Ground-state phase diagram of the hard-core lattice gas on the checkerboard lattice

The infinite checkerboard lattice consists of the integer points (x, y) with x + y odd, with metric R² = x² + y². Only symmetries that also keep the grid of points with x and y both even count. Each site has an occupation n = 0 or 1, and H = Σ V nᵢnⱼ − Σ μ nᵢ, counting each pair once, with couplings labelled by symmetry class. No two particles may form a pair of class 1, 2, 2′ or 3.

class | R² | example | pairs per site
1 | 2 | (1,0) to (0,1) | 2
2 | 4 | (−1,0) to (1,0) | 1
2′ | 4 | (0,1) to (2,1) | 1
3 | 8 | (−1,0) to (1,2) | 2
4 | 10 | (3,0) to (0,1) | 4
5′ | 16 | (0,1) to (4,1) | 1

Bound the ground-state energy per site, E₀, for all real V₄, V₅′ and μ.

With spatial averages θ = ⟨n⟩ and P = ⟨nᵢnⱼ⟩, the energy per site is E = −μθ + 4V₄P₄ + V₅′P₅′. An inequality that holds in every state of a small cluster can be averaged over all the cluster's symmetry images. That makes it a linear constraint on these moments in any configuration, periodic or not. Below, a, b, c, … are the values on a cluster's sites, in order, and brackets give the classes of their pairs.

On the 4-site cluster a (1,0), b (0,1), c (4,1), d (1,2) [ab, ad, bd excluded; ac, cd in class 4; bc in 5′], the integer N = a+b−c+d has ⟨N⟩ = 2θ and ⟨N²⟩ = 4θ − 4P₄ − 2P₅′, so N(N−1) ≥ 0 gives L₁ = θ − 2P₄ − P₅′ ≥ 0.
On the 8-site cluster a (0,−1), b (−1,0), c (1,0), d (−2,1), e (0,1), f (2,1), g (−1,2), k (1,2) [ab, ac, ad, ae, af, bc, bd, be, bg, bk, ce, cf, cg, ck, de, dg, ef, eg, ek, fk, gk excluded; ag, ak, bf, cd, dk, fg in 4; df in 5′], N = a+b+c+d+e+f+g+k has ⟨N⟩ = 8θ and ⟨N²⟩ = 8θ + 12P₄ + 2P₅′, so (N−1)(N−2) ≥ 0 gives L₂ = 1 − 8θ + 6P₄ + P₅′ ≥ 0.
On a (1,−2), b (0,−1), c (2,−1), d (−1,0), e (1,0), f (−2,1), g (0,1), k (2,1), l (−1,2), m (1,2), add these lines, whose means follow the arrows:
  −(b + c + d + e + g + k + l + m) → −8θ
  ak + bl + bm + cd + cm + dk + fm + kl → 8P₄
  cl − af → 0, in a further class 6, with R² = 18
Over 31 allowed states the least sum is −1, so L₃ = 1 − 8θ + 8P₄ ≥ 0.

These, with the obvious P₄ ≥ 0 and P₅′ ≥ 0, enclose a polytope with 5 vertices. As E is linear, its least value at a vertex bounds E₀ from below.

vertex | k with Lₖ = 0 | θ | P₄ | P₅′ | E
I | 1 | 0 | 0 | 0 | 0
II | 1, 3 | 1/8 | 0 | 1/8 | (V₅′ − μ)/8
III | 2, 3 | 1/8 | 0 | 0 | −μ/8
IV | 1, 2 | 1/5 | 1/10 | 0 | (2V₄ − μ)/5
V | 1, 2, 3 | 1/6 | 1/24 | 1/12 | (2V₄ + V₅′ − 2μ)/12

Periodic structures realize these:
I: the empty lattice.
II: particles only at (1,0), with periods (4,0), (0,4) (8-site 2×2 cell).
III: particles only where 2x + y ≡ 0 mod 8 (8-site cell).
IV: particles only where 2x − y ≡ 0 mod 5 (10-site √5×√5 cell).
V: particles only where 3x + y ≡ 1 mod 12 (12-site cell).

As all 5 are realized, the bound is always exact. A realized vertex is a ground state wherever no adjacent vertex (in brackets) is lower:
I: V₅′ ≥ μ (II), μ ≤ 0 (III), 2V₄ ≥ μ (IV).
II: μ ≥ V₅′ (I), V₅′ ≤ 0 (III), 4V₄ ≥ V₅′ + μ (V).
III: μ ≥ 0 (I), V₅′ ≥ 0 (II), 16V₄ ≥ 3μ (IV), 4V₄ + 2V₅′ ≥ μ (V).
IV: μ ≥ 2V₄ (I), 3μ ≥ 16V₄ (III), 5V₅′ + 2μ ≥ 14V₄ (V).
V: V₅′ + μ ≥ 4V₄ (II), μ ≥ 4V₄ + 2V₅′ (III), 14V₄ ≥ 5V₅′ + 2μ (IV).

The last table starts from the box in which each moment has its own range, and admits the Lₖ by cluster size. It counts the region's vertices and those that a structure realizes. The searches whose results were kept took 0.1 s, with candidate clusters and inequalities already listed.

inequalities | vertices | realized | relative volume
none | 8 | 1 | 3540
up to 4 sites | 4 | 1 | 295
up to 8 sites | 4 | 3 | 1.05
up to 10 sites | 5 | 5 | 1.00